Ground-state bootstrap of three planar rotors with gear-like coupling

The angles φⱼ have period 2π, and nⱼ = −i ∂/∂φⱼ has no cut-off. H = n₁² + n₂² + n₃² + V, with
  V = cos 2φ₁ + cos 2φ₂ − 6 cos(φ₂ + φ₃) + cos 2φ₃ − 6 cos(2φ₁ + φ₂) − 6 cos(2φ₁ + φ₃).
Bound the ground energy E₀ on both sides.

Bounds are rounded outwards (lower ones down, upper ones up). Gaps and growth factors come from the printed numbers.

The ground state is invariant under φ₁ → φ₁ + π, (φ₁, φ₂, φ₃) → (−φ₁, −φ₂, −φ₃) and (φ₂, φ₃) → (φ₃, φ₂). For an angle θ, write i[H, θ] = 2κm with [θ, m] = i, and V′ = i[m, V]. The stationarity of m sin tθ is the recursion 2κt⟨m cos tθ m⟩ = ⟨V′ sin tθ⟩ − ½κt³⟨cos tθ⟩. For instance, at t = 1:
  θ = 2φ₁ + φ₂: κ = 5, m = 0.4n₁ + 0.2n₂, V′ = −0.8 sin 2φ₁ − 0.4 sin 2φ₂ + 1.2 sin(φ₂ + φ₃) + 6 sin(2φ₁ + φ₂) + 4.8 sin(2φ₁ + φ₃)
    ⟨m cos θ m⟩ = 0.3 − 0.04⟨cos φ₂⟩ + 0.24⟨cos(φ₂ − φ₃)⟩ − 0.25⟨cos(2φ₁ + φ₂)⟩ + 0.06⟨cos(2φ₁ − φ₃)⟩ − 0.02⟨cos(2φ₁ − φ₂)⟩ + 0.04⟨cos(4φ₁ + φ₂)⟩ + 0.02⟨cos(2φ₁ + 3φ₂)⟩ − 0.06⟨cos(2φ₁ + 2φ₂ + φ₃)⟩ − 0.3⟨cos(4φ₁ + 2φ₂)⟩ − 0.24⟨cos(4φ₁ + φ₂ + φ₃)⟩
  θ = 2φ₁: κ = 4, m = 0.5n₁, V′ = −sin 2φ₁ + 6 sin(2φ₁ + φ₂) + 6 sin(2φ₁ + φ₃)
    ⟨m cos θ m⟩ = (−1 + 6⟨cos φ₂⟩ + 6⟨cos φ₃⟩ − 4⟨cos 2φ₁⟩ + ⟨cos 4φ₁⟩ − 6⟨cos(4φ₁ + φ₂)⟩ − 6⟨cos(4φ₁ + φ₃)⟩)/16

For a real periodic F, H is the local energy ε = (H exp F)/exp F plus a positive form in the operators ∂ⱼ − ∂ⱼF. Take
  F = −0.25 cos 2φ₁ + 0.07 cos 2φ₂ + 0.76 cos(φ₂ + φ₃) + 0.07 cos 2φ₃ + 0.42 cos(2φ₁ + φ₂) + 0.42 cos(2φ₁ + φ₃)
  ∂₁F = 0.5 sin 2φ₁ − 0.84 sin(2φ₁ + φ₂) − 0.84 sin(2φ₁ + φ₃)
  ∂₂F = −0.14 sin 2φ₂ − 0.76 sin(φ₂ + φ₃) − 0.42 sin(2φ₁ + φ₂)
  ∂₃F = −0.76 sin(φ₂ + φ₃) − 0.14 sin 2φ₃ − 0.42 sin(2φ₁ + φ₃)
  ε = −1.6042 + 0.42 cos φ₂ + 0.42 cos φ₃ + 1.28 cos 2φ₂ − 4.48 cos(φ₂ + φ₃) − 0.9184 cos(φ₂ − φ₃) + 1.28 cos 2φ₃ − 3.9 cos(2φ₁ + φ₂) − 3.9 cos(2φ₁ + φ₃) − 0.378 cos(2φ₁ − φ₃) − 0.378 cos(2φ₁ − φ₂) + 0.125 cos 4φ₁ + 0.0098 cos 4φ₂ + 0.1064 cos(3φ₂ + φ₃) + 0.5776 cos(2φ₂ + 2φ₃) + 0.1064 cos(φ₂ + 3φ₃) + 0.0098 cos 4φ₃ − 0.42 cos(4φ₁ + φ₂) − 0.42 cos(4φ₁ + φ₃) + 0.0588 cos(2φ₁ + 3φ₂) + 0.3192 cos(2φ₁ + 2φ₂ + φ₃) + 0.3192 cos(2φ₁ + φ₂ + 2φ₃) + 0.0588 cos(2φ₁ + 3φ₃) + 0.441 cos(4φ₁ + 2φ₂) + 0.7056 cos(4φ₁ + φ₂ + φ₃) + 0.441 cos(4φ₁ + 2φ₃)
A sum of squares proves ε ≥ −10.6, so E₀ ≥ −10.6.

At level L, an operator O combines products of up to L of V's exponentials, and of up to L − 1 with one nⱼ. Every state has ⟨O†O⟩ ≥ 0, and the ground state is stationary and has ⟨O†[H, O]⟩ ≥ 0 too. The least and greatest ⟨H⟩ that they allow bound E₀, by exactly checked semidefinite duals. The gap is from the lower bound to the best trial energy, relative to the zero-point energy, E₀ − min V ≈ 7.90.

L | operators | lower, from ⟨O†O⟩ alone | lower | upper | gap | seconds
1 | 16 | −10.18 | −9.92 | none | 0.10 | 0.2
2 | 110 | −9.147 | −9.118 | −5.65 | 0.0018 | 21

Trial states give E₀ ≤ −8.52 (a product state) and E₀ ≤ −9.104 (all |nⱼ| ≤ 13). With constraints left out at level 2:

restriction | lower | distance from the best trial energy grows by
⟨O†[H, O]⟩ ≥ 0 only at level 1, stationarity kept | −9.144 | ×2.9
no new operator uses 2φ₂ or 2φ₃ | −9.133 | ×2.1
no new operator uses φ₂ + φ₃ | −9.127 | ×1.6

The constraints bound other means too. The last two columns are uncertified.

mean of | certified at level 2, with ⟨H⟩ ≤ the trial energy | an optimum of ⟨O†O⟩ ≥ 0 at level 1 | product state
cos(2φ₁ + φ₂) | [0.681, 0.693] | 0.69 | 0.69
cos(φ₂ + φ₃) | [0.7742, 0.7821] | 0.78 | 0.76
cos 2φ₁ | [−0.767, −0.731] | −0.76 | −0.79
cos 2φ₂ | [0.458, 0.475] | 0.43 | 0.57

By the table and symmetry, the mean of cos 2φ₂ and of cos 2φ₃ is provably positive, so those terms are frustrated. Second-order perturbation theory gives −16.58, which is provably too low. The harmonic approximation min V + ½Σω, with min V ≈ −17 and ω ≈ 2, 3.88, 10.81, gives −8.655, which is provably too high.